The hyperfine ground state of a manganese ion with 21 nuclei

A spin 2, S₁, has H = Σ A S₁·I (model values, MHz) with 1 × ⁵⁵Mn (I = 5/2, A = 12), 12 × ¹⁹F (I = 1/2, A = 6), 6 × ¹⁴N (I = 1, A = 4) and 2 × ¹⁹F (I = 1/2, A = −5). Bound the lowest energy E₀.

Bounds are rounded outwards (lower ones down, upper ones up), term by term in the sums for δ. Errors come from the printed bounds.

E₀ is at least the sum of the minima of H's parts, and for spins a ≤ b a dot product lies between −a(b+1) and ab. Nucleus by nucleus, E₀ ≥ −12×2×(5/2 + 1) − 12×6×(1/2)×(2 + 1) − 6×4×1×(2 + 1) − 2×5×2×(1/2) = −274.

Call the groups' total spins S₂ to S₅. A star of bonds has no sign problem, so by Perron–Frobenius the ground state has each at its largest size, K = 5/2 for S₂, 12×1/2 = 6 for S₃, 6×1 = 6 for S₄ and 2×1/2 = 1 for S₅. Lieb–Mattis gives its total spin, S = |5/2 + 6 + 6 − 1 − 2| = 23/2. The collinear state gives E₀ ≤ −2×(12×5/2 + 6×6 + 4×6 + 5×1) = −190, and group by group E₀ ≥ −12×2×(5/2 + 1) − 6×2×(6 + 1) − 4×2×(6 + 1) − 5×2×1 = −234.

Slice the couplings into nested layers, each with one coupling to a sum of spins S(…):
  6 S₁·S₂ ≥ −6×2×(5/2 + 1) = −42
  2 S₁·S(2,3) ≥ −2×2×(17/2 + 1) = −38
  4 S₁·S(2,3,4) ≥ −4×2×(29/2 + 1) = −124
  −5 S₁·S₅ ≥ −5×2×1 = −10
So E₀ ≥ −214.

The negative couplings give at least −10, and the positive ones can be treated better. Split S₁ into 4 spins 1/2, and minimize each alone. For spin 1/2 and A > 0 the ground state has every group up and the central spin down, mixed with single flip-flops. Its energy is −ΣAK/2 − δ, where the secular equation reads δ = Σ A²K/(2ΣAK + 2δ − A). Here 2ΣAK = 180 and A²K = 12²×5/2 = 360, 6²×6 = 216, 4²×6 = 96. The right side falls with δ, so upper and lower bounds alternate, starting from half the largest A:
  δ ≤ 6 gives δ ≥ 360/180 + 216/186 + 96/188 ≥ 2 + 1.161 + 0.51 = 3.671
  δ ≥ 3.671 gives δ ≤ 360/175.342 + 216/181.342 + 96/183.342 ≤ 2.054 + 1.192 + 0.524 = 3.77
  δ ≤ 3.77 gives δ ≥ 360/175.54 + 216/181.54 + 96/183.54 ≥ 2.0508 + 1.1898 + 0.523 = 3.7636
  δ ≥ 3.7636 gives δ ≤ 360/175.5272 + 216/181.5272 + 96/183.5272 ≤ 2.051 + 1.19 + 0.5231 = 3.7641
So E₀ ≥ −10 − 4×(180/4 + 3.7641) = −205.0564.

From above, couple spins of sizes a and b to c (a ⊗ b → c), step by step. In a coupled state Sᵢ acts as gᵢS(X) (projection theorem), with g = 1 at first. Joining X to Y adds the energy G times the product S(X)·S(Y), where G = Σ A gᵢgⱼ over the bonds between them:
  Align S(1,5) to 3: g = 1/3 for spin 1 and 2/3 for spin 2, inner bonds −5×2 = −10.
  Align S(2,3,4) to 29/2: g = 5/29 for spin 5/2 and 12/29 for spin 6.
  S(1,5) with S(2,3,4), 3 ⊗ 29/2 → 23/2: product (143.75 − 12 − 224.75)/2 = −46.5, G = 12×(5/29)×(2/3) + 6×(12/29)×(2/3) + 4×(12/29)×(2/3) = 120/29, energy −5580/29.
So E₀ ≤ −10 − 5580/29 = −5870/29, with S = 23/2.

Diagonalizing 169 states certifies −204.57 ≤ E₀ ≤ −204.56 MHz. Measured from the upper end, and relative to the 14.56 that it gains below the collinear state, the errors are 477% for nuclei, 202% for groups, 65% for layers, 3.4% for δ and 15% for the coupled state. At total Sᶻ = 23/2, ⟨Sᶻ⟩ ≈ −1.814 for S₁, 2.392 for S₂, 5.898 for S₃, 5.942 for S₄ and −0.918 for S₅.